Two electrons in a prolate quantum dot

Two electrons in a trap with frequencies 2.5, 2.5 and 1 have the relative Hamiltonian H = p² + ¼[6.25(x² + y²) + z²] + λ/r on ℝ³, in oscillator units, with λ = 14. E₁ ≤ E₂ ≤ … are its triplet levels that are odd in z, with angular momentum 0 about that axis.

Bounds, including ρ, are rounded outwards (lower ones down, upper ones up). Gaps come from the printed numbers.

At λ = 0, the levels (i + ½) + 2.5(j + 1), with i odd and j = 0, 2, …, begin with 4 at (1, 0), 6 at (3, 0), 8 at (5, 0), 9 at (1, 2), 10 at (7, 0), 11 at (3, 2), 12 at (9, 0), 13 at (5, 2) and 14 at (1, 4). The tangent 14/r ≥ 21/3.16 − 7r²/3.16³ takes 0.88735 off each squared trap frequency, leaving modes 0.33563 and 2.31574. So E₁ ≥ 9.464 from 6.64557 + 1.5 × 0.33563 + 1 × 2.31574 and E₂ ≥ 10.136 from 6.64557 + 3.5 × 0.33563 + 1 × 2.31574.

Trial functions are rᵏ Y(l, m = 0) exp(−0.4r²), with θ the angle from the z axis and |l| ≤ k ≤ D. H sends rᵏ to [l(l + 1) − k(k + 1)]rᵏ⁻² + λrᵏ⁻¹ + (1.6k + 2.4)rᵏ + (0.9225 − 1.3125 cos²θ)rᵏ⁺², and between l = 1, 3 and 5, cos²θ has diagonal 3/5, 23/45, 59/117 and couplings √(12/175) and √(400/6237).

Levels rise with λ, and if Eₙ₊₁ ≥ ρ, a state with mean η < ρ and variance σ² proves Eₙ ≥ η − σ²/(ρ − η). So start from E₉ ≥ 14, and raise λ while the Ritz value of E₈ (D = 28) stays under that.
λ | Ritz values just below η | η − σ²/(ρ − η) | from here on
2.5 | 10.21, 10.97, 12.03, 12.90 | 13.9090 − (5.4×10⁻⁶)/(14 − 13.9090) | E₈ ≥ 13.908
5.25 | 10.18, 11.42, 12.00, 13.10 | 13.8652 − (2.2×10⁻⁵)/(13.908 − 13.8652) | E₇ ≥ 13.864
7 | 9.16, 10.86, 12.12, 12.64 | 13.7586 − (2.8×10⁻⁶)/(13.864 − 13.7586) | E₆ ≥ 13.758
10 | 8.67, 10.32, 11.98, 13.25 | 13.7088 − (4.7×10⁻⁶)/(13.758 − 13.7088) | E₅ ≥ 13.708
11 | 9.03, 10.69, 12.34 | 13.6015 − (6.5×10⁻⁷)/(13.708 − 13.6015) | E₄ ≥ 13.601

At λ = 14, take ρ = 13.601. On the lowest three Ritz vectors, each negative eigenvalue μ of H − ρ against (H − ρ)² gives one of Lehmann's lower bounds ρ + 1/μ, from E₃ down. E₁'s gap is relative to its Coulomb shift 6.06.
D | functions | E₃ | E₂ | E₁ | σ² for E₁ | gap | time
4 | 6 | [10.41, 16.41] | ≤ 13.989 | ≤ 10.775 | 2.6 | – | 8 ms
6 | 12 | [10.71, 15.02] | [8.73, 12.60] | ≤ 10.267 | 1.2 | – | 10 ms
8 | 20 | [11.41, 14.20] | [9.96, 12.03] | ≤ 10.109 | 0.40 | – | 10 ms
12 | 42 | [11.75, 13.49] | [10.06, 11.75] | [5.01, 10.07] | 0.020 | 83% | 30 ms
16 | 72 | [12.97, 13.39] | [11.7187, 11.7257] | [10.06106, 10.06120] | 0.00041 | 0.0023% | 40 ms
24 | 156 | [13.37599, 13.37631] | [11.7250957, 11.7250974] | [10.061176811, 10.061176828] | 5.6×10⁻⁸ | 2.8×10⁻⁷% | 90 ms
For E₁ alone, ρ = 10.136 would have served too. E₁'s trial state has weights 0.4803, 0.3712, 0.1191, 0.0248, 0.0040, 0.0005 in l = 1, 3, 5, 7, 9, 11, and under 0.0001 in each other l.